Casimir inequalities for the spin-(5/2, ½, ½) Heisenberg comb with two-spin teeth

Each cell n ∈ ℤ has spins aₙ, bₙ and cₙ of lengths 5/2, ½ and ½ (ħ = 1), and

H = Σₙ [aₙ·aₙ₊₁ + aₙ·bₙ + 2 bₙ·cₙ].

Bound the ground-state energy per cell, e, in exact rationals by adding angular momenta.

Bounds and percentage ranges are rounded outwards (lower ends down, upper ends up), but a fraction's decimal after ≈ is rounded to the nearest. The gap and percentages come from the printed bounds.

Averaged over n, let x = ⟨aₙ·aₙ₊₁⟩, y = ⟨aₙ·bₙ⟩ and z = ⟨bₙ·cₙ⟩, so that e = x + y + 2z. A block here is two groups of spins, with one coupling inside each and one between them. The pairs in a group of total length A add up to [A(A + 1) − Σs(s + 1)]/2, and groups of lengths A ≥ B have a scalar product in [−B(A + 1), AB]. A block's lowest level is a linear inequality on the means, and a linear program combines these.

Single bonds give x ≥ −35/4, y ≥ −7/4 and z ≥ −3/4, so e ≥ −35/4 − 7/4 − 3/2 = −12.

Blocks of three spins:
- a₂·(a₁ + a₃) ≥ −5/2×(5 + 1), so x ≥ −15/2 (the last optimum had −35/4).
- b₁·(a₁ + c₁) ≥ −½×(3 + 1), so y + z ≥ −2 (was −5/2).
Then e = x + (y + z) + z ≥ −15/2 − 2 − 3/4 = −41/4 = −10.25. An optimal point is x = −15/2, y = −5/4, z = −3/4. Such blocks of four, five or six gain nothing in x, y and z alone.

All two-group blocks of up to six among seven consecutive spins (ordered a₁, b₁, c₁, a₂, …), with 15 unknowns, stay at −41/4.

From above, take products of blocks in which two groups at full length are coupled to their least total spin. The projection theorem gives the moments, and a bond between blocks has their product. Periods of 1, 2 and 3 cells were searched.
- Single spins, repeated every two cells: point a₁, c₁, b₂ up and b₁, a₂, c₂ down. Then x = −25/4, y = −5/4 and z = −1/4, so e ≤ −8.
- Pairs: nothing lower was found.
- Up to five spins, repeated every two cells: couple a₁ + c₁ (spin 3) with b₁ to total spin 5/2, pointing up, so that ⟨a₁·b₁⟩ = −5/3, ⟨b₁·c₁⟩ = −1/3, ⟨aᶻ₁⟩ = 50/21, ⟨cᶻ₁⟩ = 10/21 and ⟨bᶻ₁⟩ = −5/14; likewise a₂ + c₂ with b₂, pointing down. Then x = −2500/441, y = −5/3 and z = −1/3, so e ≤ −3529/441 ≈ −8.0023.

Numerically, locally translation-invariant density matrices on 8 spins certify e ≥ −9.694 (3 s for the best cluster tried), and a matrix-product state of bond dimension 32 certifies e ≤ −9.370 (2 s). The gap between the rational bounds −41/4 and −3529/441 is 2.25, about 24% of |e| ≈ 9.370. By the numerical bounds, the rational lower bound's own error is 24 to 40% of that gap.

The matrix-product state has x = −7.0651, y = −1.1966 and z = −0.5546 (uncertified). Its excess over −41/4, which includes its own error, is the sum of each inequality's slack times its multiplier:

inequality | slack | multiplier | product
x ≥ −15/2 | 0.4349 | 1 | 0.4349
y + z ≥ −2 | 0.2488 | 1 | 0.2488
z ≥ −3/4 | 0.1954 | 1 | 0.1954

These products, from the rounded means, add up to 0.8791.

With coupling J on the z bonds, e = x + y + Jz. Other blocks then matter too:
- a₂·(a₁ + b₂ + a₃) ≥ −5/2×(11/2 + 1), so 2x + y ≥ −65/4.

J | optimal x, y, z | e ≥
0 to 1/2 | −29/4, −7/4, −1/4 | −9 − (1/4)J
1/2 to 4 | −15/2, −5/4, −3/4 | −35/4 − (3/4)J